A lower bound worked in full for HGeNH with its H1–N–Ge–H2 dihedral at 90°, (3e, 3o)

The model geometry is planar Cs, with these bond lengths in Å: Ge–N 1.71; N–H1 1.02; Ge–H2 1.58. Angles: H1–N–Ge 131°, H2–Ge–N 105°. Dihedral: H1–N–Ge–H2 180°. From there the two halves turn rigidly about Ge–N, until the dihedral H1–N–Ge–H2 is 90°. H is the Coulomb Hamiltonian of 3 electrons in the 3 natural orbitals of a doublet CASSCF/cc-pVDZ solution, with 19 inner orbitals kept full.

Orbitals (main atomic weights):
1: π(Ge–N); N 2p 77%, Ge 4p 12%
2: N 2p
3: π*(Ge–N); Ge 4p 48%, N 2p 13%, non-valence 34%

With E_pq = Σ_σ a†_pσ a_qσ, and leaving out the constant energy of the nuclei and inner orbitals, H = Σ h_pq E_pq + ½ Σ (pq|rs)(E_pq E_rs − δ_qr E_ps). The integrals below, rounded to whole millihartrees (mEh), define this finite model, whose lower bounds say nothing about the continuum. Those not related to them by permutation symmetry are zero.
h₁₁ = −1565, h₂₂ = −1495, h₃₃ = −813, h₁₂ = 2, h₁₃ = −320, h₂₃ = −8
(11|11) = 587, (22|22) = 600, (33|33) = 474, (11|22) = 529, (11|33) = 504, (22|33) = 460
(12|12) = 34, (13|13) = 145, (23|23) = 14
(11|12) = −1, (11|13) = 172, (11|23) = 4, (12|22) = −1, (12|23) = 12, (13|22) = 148, (13|23) = 1, (13|33) = 127, (22|23) = 6, (23|33) = 5

Enclose its lowest doublet energy E by a trial state and a certificate short enough to check.

Energy bounds are rounded outwards (lower ones down, upper ones up), and floors on eigenvalues and the certificate's constant are rounded down. Gaps come from the printed energies.

The determinant Φ with occupations |210⟩ has E₀ = 2h₁₁ + h₂₂ + (11|11) + 2(11|22) − (12|12) = −3014. These orthogonal functions have its spin:
E₃₁²Φ/2, with coupling to Φ (13|13) = 145, lies −2h₁₁ + 2h₃₃ − (11|11) + (33|33) − 2(11|22) + 2(22|33) + (12|12) − (23|23) = 1273 above it
E₃₂E₂₁Φ, with squared norm 2 and coupling to Φ h₁₃ + (11|13) + (12|23) + (13|22) = 12
On Φ and these, H − E₀ has the lower triangle [0; 145, 1273; 12, −69, 1117]. The coefficients 1, −0.11, −0.02 give E ≤ −3014 − 16.8335/1.0129 ≤ −3030.61. Full CI, which is numerically exact, gives E ≤ −3030.807, so the correlation energy E₀ − E is 16.807 mEh.

On 3 electrons, H is a sum over pairs of K = (h + h′)/2 + v, where h and h′ act on the pair's two electrons and v is their repulsion. A doublet has on average 1.5 singlet and 1.5 triplet pairs. Each costs at least K's lowest eigenvalue for its spin (the D condition). The normalized pair 11 has 2×(−1565)/2 + 587 = −978.0, and 12 has (−1565 − 1495)/2 + 529 ± 34. Here are K's blocks, as rounded lower triangles, each with a floor on its eigenvalues that was proved by exact elimination.
Singlet 11, 12, 13, 22, 23, 33: [−978.0; 0, −967.0; 17.0, 0, −540.0; 34.0, 0, 17.0, −895.0; 0, 0, 2.0, 2.8, −680.0; 145.0, 1.4, −46.7, 14.0, 1.4, −339.0] ≥ −1017.9
Triplet 12, 23: [−1035.0; 24.0, −708.0] ≥ −1036.8
Triplet 13: −830.0
So E ≥ −1.5×1017.9 − 1.5×1036.8 ≥ −3082.1, a gap of 305% of the correlation energy.

Holes give the Q condition. The full shell has the Fock elements F₁₁ = −1565 + 587 + 2×529 − 34 + 2×504 − 145 = 909, F₂₂ = −1495 + 600 + 2×529 − 34 + 2×460 − 14 = 1035, F₃₃ = −813 + 474 + 2×504 − 145 + 2×460 − 14 = 1430, F₁₂ = −1, F₁₃ = 263 and F₂₃ = 11, and the energy tr(h + F) = −499. Its 3 holes have −F for h and the same repulsion, and form 1.5 singlet and 1.5 triplet pairs.
Singlet 11, 12, 13, 22, 23, 33: [−322.0; −0.7, −409.0; 57.3, −1.5, −520.5; 34.0, −0.7, 17.0, −435.0; 0, 28.5, 1.5, 0.7, −758.5; 145.0, 1.4, −6.4, 14.0, −0.7, −956.0] ≥ −988.5
Triplet 12, 13, 23: [−477.0; −1.5, −810.5; −4.5, −0.5, −786.5] ≥ −810.6
So E ≥ −499 − 1.5×988.5 − 1.5×810.6 ≥ −3197.7, a gap of 993%.

Subtracting squares first does better. Let γ_pq = ⟨E_pq⟩ and Γ_pq,rs = Σ_στ ⟨a†_pσ a†_qτ a_sτ a_rσ⟩ = Γ_qp,sr = Γ_rs,pq in a real state, so that ⟨H⟩ = Σ h_pq γ_pq + ½ Σ (pr|qs) Γ_pq,rs. ‖B‖² is ⟨B†B⟩ summed over any spin components, P†_pq = a†_p↑a†_q↓ + a†_q↑a†_p↓ (one term if p = q), and σ_pq = a†_p σ a_q with Pauli's matrices.
s₁ = ‖P†₁₂ + 0.04P†₃₃‖² = 2.0016 − γ₁₁ − γ₂₂ − 0.0016γ₃₃ + Γ₁₂,₁₂ + Γ₁₂,₂₁ + 0.0008Γ₃₃,₃₃ + 0.08Γ₁₂,₃₃
s₂ = ‖P†₂₂ + 0.34P†₁₁ + 0.04P†₃₃‖² = 1.1172 − 0.1156γ₁₁ − γ₂₂ − 0.0016γ₃₃ + 0.0578Γ₁₁,₁₁ + 0.5Γ₂₂,₂₂ + 0.0008Γ₃₃,₃₃ + 0.34Γ₁₁,₂₂ + 0.0136Γ₁₁,₃₃ + 0.04Γ₂₂,₃₃
s₃ = ‖σ₁₃ − 0.11σ₃₁ − 0.03σ₂₂‖² = 0.0363γ₁₁ + 0.0027γ₂₂ + 3γ₃₃ − 2.0242Γ₁₃,₁₃ − 1.0121Γ₁₃,₃₁ − 0.0027Γ₂₂,₂₂ + 0.66Γ₁₁,₃₃ + 0.1068Γ₁₂,₂₃ + 0.0534Γ₁₂,₃₂
s₄ = ‖P†₁₃ + 0.46P†₁₁ + 0.05P†₃₃‖² = 2.2141 − 1.2116γ₁₁ − 1.0025γ₃₃ − 1.02γ₁₃ + 0.1058Γ₁₁,₁₁ + Γ₁₃,₁₃ + Γ₁₃,₃₁ + 0.00125Γ₃₃,₃₃ + 0.92Γ₁₁,₁₃ + 0.023Γ₁₁,₃₃ + 0.1Γ₁₃,₃₃

In ⟨H⟩ − 19.7s₁ − 89.8s₂ − 198.4s₃ − 71.3s₄, these coefficients change:
constant: −2.0016×19.7 − 1.1172×89.8 − 2.2141×71.3 ≥ −297.63
γ₁₁: −1565 + 19.7 + 0.1156×89.8 − 0.0363×198.4 + 1.2116×71.3 ≈ −1455.73
γ₂₂: −1495 + 19.7 + 89.8 − 0.0027×198.4 ≈ −1386.04
γ₃₃: −813 + 0.0016×19.7 + 0.0016×89.8 − 3×198.4 + 1.0025×71.3 ≈ −1336.55
γ₁₃: −640 + 1.02×71.3 ≈ −567.27
Γ₁₁,₁₁: 293.5 − 0.0578×89.8 − 0.1058×71.3 ≈ 280.77
Γ₁₂,₁₂: 529 − 19.7 = 509.3
Γ₁₂,₂₁: 34 − 19.7 = 14.3
Γ₁₃,₁₃: 504 + 2.0242×198.4 − 71.3 ≈ 834.3
Γ₁₃,₃₁: 145 + 1.0121×198.4 − 71.3 ≈ 274.5
Γ₂₂,₂₂: 300 − 0.5×89.8 + 0.0027×198.4 ≈ 255.64
Γ₃₃,₃₃: 237 − 0.0008×19.7 − 0.0008×89.8 − 0.00125×71.3 ≈ 236.82
Γ₁₁,₁₃: 344 − 0.92×71.3 ≈ 278.4
Γ₁₁,₂₂: 34 − 0.34×89.8 ≈ 3.47
Γ₁₁,₃₃: 145 − 0.0136×89.8 − 0.66×198.4 − 0.023×71.3 ≈ 11.19
Γ₁₂,₂₃: 24 − 0.1068×198.4 ≈ 2.81
Γ₁₂,₃₂: 296 − 0.0534×198.4 ≈ 285.41
Γ₁₂,₃₃: 2 − 0.08×19.7 ≈ 0.42
Γ₁₃,₃₃: 254 − 0.1×71.3 = 246.87
Γ₂₂,₃₃: 14 − 0.04×89.8 ≈ 10.41
Sharing each, unrounded, among its equal moments gives new integrals, and a new K.
Singlet 11, 12, 13, 22, 23, 33: [−894.20; 0, −897.28; −3.70, 0, −287.34; 3.47, 0, 16.97, −874.76; 0, 2.29, 2.00, 2.83, −887.29; 11.19, 0.30, −26.00, 10.41, 1.41, −862.90] ≥ −897.85
Triplet 12, 23: [−925.88; 0.52, −915.29] ≥ −925.92
Triplet 13: at least −836.34
So E ≥ −297.63 − 1.5×897.85 − 1.5×925.92 ≥ −3033.29, a gap of 15%, and with the short trial state −3033.29 ≤ E ≤ −3030.61.

What each square buys, with the weights optimized afresh each time:
square | E ≥ with those up to it | E ≥ with all but it
s₁ | −3057.8 | −3049.2
s₂ | −3052.2 | −3050.1
s₃ | −3045.9 | −3046.7
s₄ | −3033.3 | −3045.9

A semidefinite program over all squares of aa, a†a† and a†a (DQG) certifies −3031.143 (a gap of 2.0%, in 0.02 s). Adding T1 and T2′, the sums of two squares of cubic operators whose three-electron terms cancel, gives −3030.808 (exact but for rounding).